Ge–H stretches of methylgermane with 2 quanta

In methylgermane (SMILES [CH3][GeH3]), take 3 Ge–H bonds that share their Ge atom, namely those of the GeH₃ group, and no other motion. With Δrᵢ a bond's extension and Morse parameters a = 1.45 Å⁻¹, let xᵢ = aᵢΔrᵢ ∈ ℝ, pᵢ = −i∂/∂xᵢ and yᵢ = 1 − exp(−xᵢ). Masses, angles and B3LYP/def2-SVP force constants, rounded, give in cm⁻¹

H = 35.6(p₁² + p₂² + p₃²) − 0.3(p₁p₂ + p₁p₃ + p₂p₃) + 31600(y₁² + y₂² + y₃²) + 250(y₁y₂ + y₁y₃ + y₂y₃).

With eigenvalues E₀ ≤ E₁ ≤ … counted by multiplicity, enclose the cluster E₄ to E₉, in which the bonds share 2 quanta. All claims are about this model, not about experiment.

Bounds, including derived ones and the highest Ritz value, are rounded outwards (lower ones down, upper ones up), and the fraction paid for each cross term is rounded up. Percentages come from the printed numbers.

Uncoupled, the Morse levels are 2121.283(v + ½) − 35.6(v + ½)². In products of those states the cluster's diagonal energies are 7185.0 for |200⟩, |020⟩, |002⟩; 7256.4 for |110⟩, |101⟩, |011⟩. Moving one quantum gives elements such as ⟨200|H|110⟩ = −0.4 and ⟨110|H|101⟩ = −0.3; for harmonic bonds 1 and 2 with a single quantum it would be −0.15·29.79 + 125/29.79 = −0.3, where 29.79 is √(31600/35.6). The eigenvalues of this block are the usual local-mode estimate, and are not bounds.

To count levels, pay for each cross term out of its two squares (2|ab| ≤ a² + b²). That leaves 0.99 of the pᵢ² terms and 0.992 of the yᵢ² terms, so H is at least a sum of Morse oscillators with levels 2102.190(v + ½) − 35.244(v + ½)². It gives E₄ ≥ 7119.7, which is 65.1 too low. But it has just 10 states with at most 2 quanta, and the lowest of the others, |003⟩, proves E₁₀ ≥ 9010.4.

That is 1754 above the highest Ritz value in those 10 products, 7256.71, so Temple's inequality, with that Ritz vector's variance, gives E₉ ≥ 7256.45. For the other levels it would divide by spacings inside the cluster. Lehmann's method needs only the outer gap: if (H − λ)(H − 9010.4) is negative on a j-dimensional space, then E_(10−j) > λ. The table gives the distance between Lehmann's and Ritz's bounds before rounding (but with their floating-point margins), for three levels and for the widest in the cluster, which is also given relative to the cluster's spread of 71.8.

quanta in the basis | functions | E₀ | E₄ | E₉ | widest | widest/spread | time
≤ 2 | 10 | 0.0025 | 0.28 | 0.25 | 0.48 | 0.67% | 50 ms
≤ 4 | 35 | 1.3×10⁻⁵ | 0.028 | 0.023 | 0.043 | 0.060% | 70 ms
≤ 6 | 84 | 1.7×10⁻⁷ | 0.00029 | 0.00021 | 0.00031 | 0.00043% | 100 ms
≤ 8 | 165 | 8.6×10⁻⁸ | 4.7×10⁻⁶ | 3.0×10⁻⁶ | 4.7×10⁻⁶ | 6.5×10⁻⁶% | 400 ms

The best enclosures are 3155.38160 ≤ E₀ ≤ 3155.38161 and the following. The last column is the Ritz state's weight on products with all quanta in one bond, uncertified.

level | enclosure | block's eigenvalue | which is | weight
E₄ | [7184.81047, 7184.81048] | 7184.939 | too high | 1.00
E₅, E₆ | [7184.84400, 7184.84402] | 7184.971 | too high | 1.00
E₇ | [7255.77408, 7255.77410] | 7255.933 | too high | 0.0001
E₈, E₉ | [7256.59724, 7256.59725] | 7256.707 | too high | 3×10⁻⁵

The same calculation encloses the lower clusters. The lowest 3 levels of a cluster span [0.83038, 0.83040] with 1 quantum and [0.033520, 0.033550] with 2. So for these Ge–H bonds the span provably shrinks from 1 to 2 quanta.

Gaps and ratios use the printed bounds unless stated. Intermediate decimals and uncertified values are each rounded from full precision.